Two qubits with YY coupling, and one mode with bond coupling

With Pauli matrices X, Y, Z and an untruncated oscillator a, in units of a's quantum,
H = 0.25Z₁ + 0.5Z₂ − 0.25Y₁Y₂ + a†a + 0.6Y₁Y₂(a + a†).
Bound the ground energy E from below, by sums of squares and by constraints on the ground state's moments.

Bounds are rounded outwards (lower ones down, upper ones up). Gaps and percentages come from the printed numbers, unless stated otherwise.

H is real and commutes with Z₁Z₂. A Ritz state with up to 8 quanta gives E ≤ −0.97221170, which is S ≈ 0.182 below the uncoupled level at −0.7906. Dropping the square A†A with A = 0.6Y₁Y₂ + a leaves −0.36 + 0.25Z₁ + 0.5Z₂ − 0.25Y₁Y₂, so E ≥ −1.1506, a gap of 0.98 S.

Any other squares A†A may be dropped too, if what remains acts on the qubits alone. Letting A combine a, a† and qubit operators of the same symmetry gives −0.9848, closing 93% of that gap. Further terms in A, the best pair first, with the runners-up in brackets:
Z₁a and Z₁a†: −0.9755, 98% closed (in their place, the pair with Z₂a would reach about −0.9755 and that with X₁X₂a −0.9804).
X₁X₂a and X₁X₂a†: −0.97287, 99.6% closed (in their place, the pair with iX₁Y₂a would reach about −0.97287 and that with iY₁X₂a −0.97287).

Pruned and rounded, such a certificate is H = R + Σ Qᵢⱼvᵢ†vⱼ, with Q positive semidefinite and given by its lower triangle:
v = (Z₂, iX₁Y₂, iY₁X₂, Y₁Y₂, a, a†, Z₁a, Z₁a†),
Q = [0.062; 0.03, 0.139; 0.095, 0.049, 0.182; 0.105, 0.152, 0.239, 0.463; −0.039, 0.058, 0.065, 0.349, 0.697; 0.039, 0.028, 0.065, 0.085, 0, 0.027; 0.023, −0.146, 0.04, −0.026, 0.016, 0.007, 0.266; −0.023, −0.02, −0.04, −0.056, −0.007, −0.016, 0, 0.01].
Expanding reproduces H's terms with oscillators, here up to adjoints:
Y₁Y₂a: 0.146 + 0.02 + 0.349 + 0.085 = 0.6
a†a: 0.697 + 0.027 + 0.266 + 0.01 = 1
Z₂a: −0.039 + 0.039 = 0
X₁X₂a: 0.04 − 0.04 = 0
iX₁Y₂a: −0.058 + 0.028 − 0.026 + 0.056 = 0
iY₁X₂a: −0.065 + 0.065 = 0
Z₁Z₂a: 0.023 − 0.023 = 0
Z₁a²: −0.007 + 0.007 = 0
Z₁a†a: 2·0.016 − 2·0.016 = 0
What remains is R = −0.883 − 0.022(Z₁ − Z₂) − 0.06(X₁X₂ + Y₁Y₂) − 0.098Z₁Z₂, whose lowest eigenvalue gives E ≥ −0.981. This short version closes 95% of the first gap.

Allowing every A that is linear in the oscillator is the same as minimizing ⟨H⟩ over moments of degree 2 with all ⟨A†A⟩ ≥ 0, and gives −0.97287. An eigenstate also has ⟨[H, O]⟩ = 0, which that optimum violates. Of the most violated cases, these four gain most, with shares from unrounded bounds:
[H, Z₁a] = 0.6iX₁Y₂ − Z₁a − 0.5iX₁Y₂a + 1.2i(X₁Y₂a² + X₁Y₂a†a) has the mean −0.0051. Imposed alone, it closes 1.8% of what is left.
[H, Z₂a] = 0.6iY₁X₂ − Z₂a − 0.5iY₁X₂a + 1.2i(Y₁X₂a² + Y₁X₂a†a) has the mean −0.0051. Imposed alone, it closes 1.8% of what is left.
[H, Y₁Y₂a] = −0.6 − 0.5iX₁Y₂a − iY₁X₂a − Y₁Y₂a has the mean 0.0046. Imposed alone, it closes 1.8% of what is left.
[H, X₁X₂a] = 0.6Z₁Z₂ − X₁X₂a + iX₁Y₂a + 0.5iY₁X₂a has the mean −0.0046. Imposed alone, it closes 1.8% of what is left.
A ground state has ⟨O†[H, O]⟩ ≥ 0 as well, since O cannot lower its energy. One case limits the fourth moment:
O = a²: ⟨1.2Y₁Y₂a†²a + 2a†²a²⟩ ≤ 0.

In the table O runs over the products whose commutator fits the degree, and ⟨Oᵢ†[H, Oⱼ]⟩ is a positive matrix.
constraints | moments | lower bound | gap/S | time
degree 2: squares | 27 | −0.97287 | 0.0036 | 10 ms
and [H, O] | 27 | −0.97260 | 0.0021 | 10 ms
and O†[H, O] | 27 | −0.97260 | 0.0021 | 30 ms
degree 4: squares alone | 65 | −0.97287 | 0.0036 | 30 ms
and O†[H, O] for O = a² | 65 | −0.9722190 | 4.0e-5 | 20 ms
and [H, O] | 65 | −0.9722170 | 2.9e-5 | 20 ms
and O†[H, O] | 65 | −0.97221172* | 1.1e-7 | 0.1 s
*Proved, but the solver was too inaccurate to tell whether these constraints give more.
Squares of degree 4 alone gain nothing, as their quartic terms cannot cancel. The solver's residuals are bounded with the ground state's ‖aᵏψ‖ ≤ 0.6ᵏ, which follows from taking those powers for O. Maximizing ⟨H⟩ under the last row's constraints gives E ≤ −0.9722117 with no trial state.

With ⟨H⟩ held below the Ritz bound, the sixth row encloses these moments of the equal mixture of ground states:
moment | first row's optimum (uncertified) | proved
⟨Z₁⟩ | −0.780 | [−0.7807, −0.7806]
⟨Z₂⟩ | −0.780 | [−0.7807, −0.7806]
⟨Y₁Y₂⟩ | 0.476 | [0.4779, 0.4781]
⟨Y₁Y₂a⟩ | −0.344 | [−0.3405, −0.3404]
⟨a²⟩ | 0.206 | [0.2042, 0.2043]
⟨a†a⟩ | 0.143 | [0.1412, 0.1413]